Three qubits on a chain with Heisenberg exchange, and one mode with tilted coupling

With Pauli matrices X, Y, Z and an untruncated oscillator a, in units of a's quantum,
H = 0.25(Z₁ + Z₂ + Z₃) − 0.5(X₁X₂ + Y₁Y₂ + Z₁Z₂ + X₂X₃ + Y₂Y₃ + Z₂Z₃) + a†a + (0.3(X₁ − Z₂ + X₃) + 0.15(Z₁ + Z₃) − 0.6X₂)(a + a†).
Bound the ground energy E from below, by sums of squares and by constraints on the ground state's moments.

Bounds are rounded outwards (lower ones down, upper ones up). Gaps and percentages come from the printed numbers, unless stated otherwise.

H is real and commutes with the relabelling (3 → 1, 1 → 3). A Ritz state with up to 12 quanta gives E ≤ −1.94569145, which is S ≈ 0.196 below the uncoupled level at −1.750. Dropping the square A†A with A = 0.3(X₁ − Z₂ + X₃) + 0.15(Z₁ + Z₃) − 0.6X₂ + a leaves −0.675 + 0.25(Z₁ + Z₂ + Z₃) − 0.14(X₁X₂ + X₂X₃) + 0.18(X₁Z₂ + Z₁X₂ − X₁X₃ + X₂Z₃ + Z₂X₃) − 0.5(Y₁Y₂ + Y₂Y₃) − 0.41(Z₁Z₂ + Z₂Z₃) − 0.09(X₁Z₃ + Z₁X₃) − 0.045Z₁Z₃, so E ≥ −2.5846, a gap of 3.3 S.

Any other squares A†A may be dropped too, if what remains acts on the qubits alone. Letting A combine a, a† and qubit operators of the same symmetry gives −1.9571, closing 98% of that gap. Further terms in A, the best pair first, with the runners-up in brackets:
Z₂a and Z₂a†: −1.9488, 99.5% closed (in their place, the pair with Z₁Z₂Z₃a would reach about −1.9512 and that with X₁X₃a −1.9515).
X₂a and X₂a†: −1.94640, 99.9% closed (in their place, the pair with iY₂a would reach about −1.94640 and that with Z₁X₂Z₃a −1.94736).

Pruned and rounded, such a certificate is H = R + Σ Qᵢⱼvᵢ†vⱼ, with Q positive semidefinite and given by its lower triangle:
v = (X₁ + X₃, Z₁ + Z₃, X₂, Z₂, i(Y₁Z₂ + Z₂Y₃), i(Z₁Y₂ + Y₂Z₃), a, a†),
Q = [0.093; 0.046, 0.024; −0.191, −0.095, 0.429; −0.097, −0.048, 0.225, 0.121; 0.074, 0.037, −0.181, −0.099, 0.085; −0.072, −0.036, 0.177, 0.096, −0.082, 0.081; 0.231, 0.116, −0.395, −0.181, 0.111, −0.108, 0.822; 0.069, 0.034, −0.205, −0.119, 0.111, −0.108, 0, 0.178].
Expanding reproduces H's terms with oscillators, here up to adjoints and relabelling:
X₁a: 0.231 + 0.069 = 0.3
Z₁a: 0.116 + 0.034 = 0.15
X₂a: −0.395 − 0.205 = −0.6
Z₂a: −0.181 − 0.119 = −0.3
a†a: 0.822 + 0.178 = 1
iY₁Z₂a: −0.111 + 0.111 = 0
iZ₁Y₂a: 0.108 − 0.108 = 0
What remains is R = −1.294 + 0.25(Z₁ + Z₂ + Z₃) + 0.046(X₁X₂ + X₂X₃) + 0.12(X₁Z₂ + Z₂X₃) + 0.006(Y₁Y₂ + Y₂Y₃) − 0.002(Z₁X₂ + X₂Z₃) + 0.098(Z₁Z₂ + Z₂Z₃) − 0.186X₁X₃ − 0.092(X₁Z₃ + Z₁X₃) − 0.17Y₁Y₃ − 0.21Z₁Z₃, whose lowest eigenvalue gives E ≥ −2.075. This short version closes 80% of the first gap.

Allowing every A that is linear in the oscillator is the same as minimizing ⟨H⟩ over moments of degree 2 with all ⟨A†A⟩ ≥ 0, and gives −1.945716. An eigenstate also has ⟨[H, O]⟩ = 0, which that optimum violates. Of the most violated cases, these four gain most, with shares from unrounded bounds:
[H, Z₁a] = −0.15 − 0.3iY₁ + 0.6Z₁X₂ + 0.3(Z₁Z₂ − Z₁X₃) − 0.15Z₁Z₃ − Z₁a − i(X₁Y₂a − Y₁X₂a) − 0.6i(Y₁a² + Y₁a†a) has the mean 6.4e-4. Imposed alone, it closes 1.9% of what is left.
[H, X₁X₂Z₃a] = −0.15X₁X₂ + 0.6X₁Z₃ − 0.3X₂Z₃ − 0.3i(X₁X₂Y₃ + X₁Y₂Z₃) + 0.15iY₁X₂Z₃ − i(X₁Y₂a − X₁Y₃a) − X₁X₂Z₃a + 0.5i(X₁Y₂Z₃a + Y₁X₂Z₃a) − 0.6i(X₁X₂Y₃a² + X₁X₂Y₃a†a + X₁Y₂Z₃a² + X₁Y₂Z₃a†a) + 0.3i(Y₁X₂Z₃a² + Y₁X₂Z₃a†a) has the mean −7.5e-4. Imposed alone, it closes 1.8% of what is left.
[H, iY₁a] = 0.15X₁ − 0.3Z₁ + 0.6iY₁X₂ + 0.3i(Y₁Z₂ − Y₁X₃) − 0.15iY₁Z₃ + 0.5X₁a − iY₁a − X₁Z₂a + Z₁X₂a + 0.3(X₁a² + X₁a†a) − 0.6(Z₁a² + Z₁a†a) has the mean 9.6e-4. Imposed alone, it closes 1.8% of what is left.
[H, Z₁Z₃a] = −0.15(Z₁ + Z₃) − 0.3i(Y₁Z₃ + Z₁Y₃) + 0.6Z₁X₂Z₃ + 0.3Z₁Z₂Z₃ − Z₁Z₃a − i(X₁Y₂Z₃a − Y₁X₂Z₃a − Z₁X₂Y₃a + Z₁Y₂X₃a) − 0.6i(Y₁Z₃a² + Y₁Z₃a†a + Z₁Y₃a² + Z₁Y₃a†a) has the mean −6.5e-4. Imposed alone, it closes 1.7% of what is left.
A ground state has ⟨O†[H, O]⟩ ≥ 0 as well, since O cannot lower its energy. One case limits the fourth moment:
O = a²: ⟨0.6(X₁a†²a − Z₂a†²a + X₃a†²a) + 0.3(Z₁a†²a + Z₃a†²a) − 1.2X₂a†²a + 2a†²a²⟩ ≤ 0.

In the table O runs over the products whose commutator fits the degree, and ⟨Oᵢ†[H, Oⱼ]⟩ is a positive matrix. A row keeps the bound from a subset of its constraints if that came out higher.
constraints | moments | lower bound | gap/S | time
degree 2: squares | 127 | −1.945716 | 1.3e-4 | 30 ms
and [H, O] | 127 | −1.94569225 | 4.1e-6 | 30 ms
and O†[H, O] | 127 | −1.94569225* | 4.1e-6 | 0.2 s
degree 4: squares alone | 311 | −1.945716 | 1.3e-4 | 0.3 s
and O†[H, O] for O = a² | 311 | −1.9456950 | 1.8e-5 | 0.2 s
and [H, O] | 311 | −1.94569184 | 2.0e-6 | 0.3 s
and O†[H, O] | 311 | −1.94569184* | 2.0e-6 | 8 s
*Proved, but the solver was too inaccurate to tell whether these constraints give more.
Squares of degree 4 alone gain nothing, as their quartic terms cannot cancel. The solver's residuals are bounded with the ground state's ‖aᵏψ‖ ≤ 1.8ᵏ, which follows from taking those powers for O. Maximizing ⟨H⟩ under the last row's constraints gives E ≤ −1.9445 with no trial state.

With ⟨H⟩ held below the Ritz bound, the sixth row encloses these moments of the equal mixture of ground states:
moment | first row's optimum (uncertified) | proved
⟨Z₁⟩ | −0.935 | [−0.9352, −0.9351]
⟨Z₂⟩ | −0.824 | [−0.8241, −0.8240]
⟨X₁X₂⟩ | −0.189 | [−0.1888, −0.1887]
⟨Y₁Y₂⟩ | 0.142 | [0.1412, 0.1413]
⟨Z₁Z₂⟩ | 0.811 | [0.8111, 0.8112]
⟨X₁a⟩ | −0.196 | [−0.1960, −0.1959]
⟨Z₁a⟩ | −0.154 | [−0.1534, −0.1533]
⟨X₂a⟩ | 0.311 | [0.3108, 0.3109]
⟨Z₂a⟩ | 0.011 | [0.0110, 0.0111]